Local energies of the spin-½ Ising two-leg ladder with a field along x

Each cell n ∈ ℤ has spins aₙ and bₙ of length ½ (ħ = 1), and

H = Σₙ [−aᶻₙaᶻₙ₊₁ − bᶻₙbᶻₙ₊₁ − aᶻₙbᶻₙ − aˣₙ − bˣₙ].

Bound the ground-state energy per cell, e, by Barta's inequality with Jastrow functions.

Bounds are rounded outwards (lower ones down, upper ones and ⟨H⟩ up), but a fraction's decimal after ≈ is rounded to the nearest. Gaps come from the printed bounds.

No off-diagonal element in the z basis is positive. The ground state is then nonnegative, so for any ψ > 0, e is an average of the local energy Hψ/ψ per cell over configurations, and at least its minimum. A pattern lists the sites in the order a₁, b₁, a₂, … and repeats.

For ψ = 1 the local energy is −1.75 on ↑↑, −1.25 on ↑↓, −1 on ↑↑↑↓, −0.75 on ↑↑↓↓ and −13/12 on ↑↑↑↑↓↓, and a search of all patterns finds nothing lower than −1.75.

For ψ = Πₙ u^(2 (aᶻₙbᶻₙ + bᶻₙaᶻₙ₊₁)), lowering aᶻₙ multiplies ψ by u^(−2bᶻₙ₋₁ − 2bᶻₙ); lowering bᶻₙ, by u^(−2aᶻₙ − 2aᶻₙ₊₁) (with the values before the move).

pattern | local energy | at u = 9/8
↑↑ | −0.75 − u⁻² | −1.5401
↑↓ | −0.25 − u² | −1.5156
↑↑↑↓ | −0.5 − 0.25(u⁻² + u²) | −1.0139
↑↑↓↓ | −0.75 | −0.7500
↑↑↑↑↑↓ | −7/12 − 0.5u⁻² − (1/6)u² | −1.1893

Each piece of the local energy depends on at most three consecutive spins, so a configuration is a path through overlapping words, and the lowest is a cycle. The table shows a few, including the lowest from a search of them all, the pattern ↑↑, so e ≥ −499/324 ≈ −1.5401.

For ψ = Πₙ u^(2 aᶻₙbᶻₙ) v^(2 (aᶻₙaᶻₙ₊₁ + bᶻₙbᶻₙ₊₁)) w^(2 bᶻₙaᶻₙ₊₁), lowering aᶻₙ multiplies ψ by u^(−2bᶻₙ) v^(−2aᶻₙ₋₁ − 2aᶻₙ₊₁) w^(−2bᶻₙ₋₁); lowering bᶻₙ, by u^(−2aᶻₙ) v^(−2bᶻₙ₋₁ − 2bᶻₙ₊₁) w^(−2aᶻₙ₊₁).

pattern | local energy | at u = 5/4, v = 5/4, w = 7/6
↑↑ | −0.75 − u⁻¹v⁻²w⁻¹ | −1.1889
↑↓ | −0.25 − uv⁻²w | −1.1833
↑↑↑↓ | −0.25(u⁻¹v⁻²w + u⁻¹v²w⁻¹ + uv⁻²w⁻¹ + uv²w) | −1.1583
↑↑↓↓ | 0.25 − u⁻¹v²w | −1.2083
↑↑↓↑↑↓ | 0.25 − (1/3)(u⁻¹w + uw⁻¹ + uv²w) | −1.1778
↑↑↓↑↓↓ | 1/12 − (1/3)(u⁻¹w + u⁻¹v²w + uw) | −1.2000
↑↑↓↑↓↓↑↓ | −0.5(u⁻¹w + uw) | −1.1958

With words of five spins, the search finds no cycle below the pattern ↑↑↓↓, so e ≥ −29/24 ≈ −1.2083.

A matrix-product state of bond dimension 32 gives e ≤ −1.114. Each row below optimizes one factor for every product of z components of its type and of even degree. Distances count places in the order above. The factors printed above were simplified, so a row of the same type can do better. A gap is the distance to −1.114 as a fraction of |e| ≈ 1.114.

products | factors | e ≥ | gap | some lowest patterns | ⟨H⟩ in ψ | time
pairs, distance ≤ 1 | 2 | −1.531 | 37% | ↑↑, ↓↑, ↓↓ | −1.023 | 0.01 s
pairs, distance ≤ 2 | 4 | −1.186 | 6.5% | ↑↑, ↓↓, ↑↑↓↓ | −1.103 | 0.01 s
pairs, distance ≤ 3 | 6 | −1.175 | 5.5% | ↑↑, ↑↓, ↓↑ | −1.1068 | 0.03 s
pairs, distance ≤ 4 | 8 | −1.156 | 3.8% | ↑↑, ↓↓, ↑↑↓↓ | −1.1089 | 0.04 s
pairs, distance ≤ 5 | 10 | −1.153 | 3.5% | ↑↑, ↓↑, ↓↓ | −1.1093 | 0.1 s
pairs, distance ≤ 6 | 12 | −1.149 | 3.1% | ↑↑, ↓↓, ↑↑↑↑↓↓ | not computed | 0.3 s
degree ≤ 4, distance ≤ 3 | 8 | −1.172 | 5.2% | ↑↑, ↑↓, ↓↑ | −1.1062 | 0.06 s
degree ≤ 4, distance ≤ 4 | 16 | −1.141 | 2.4% | ↑↑, ↓↓, ↑↑↓↓ | −1.1116 | 0.09 s

So local energies and that state give −1.141 ≤ e ≤ −1.114. The lower bound comes from the optimized factors of the row “degree ≤ 4, distance ≤ 4”, by a separate certificate that is not printed. For comparison, locally translation-invariant density matrices on seven spins give e ≥ −1.127 (0.3 s), a gap of 0.013, which is 2.1 times narrower than the 0.027 of local energies. Altogether, with those density matrices, −1.127 ≤ e ≤ −1.114.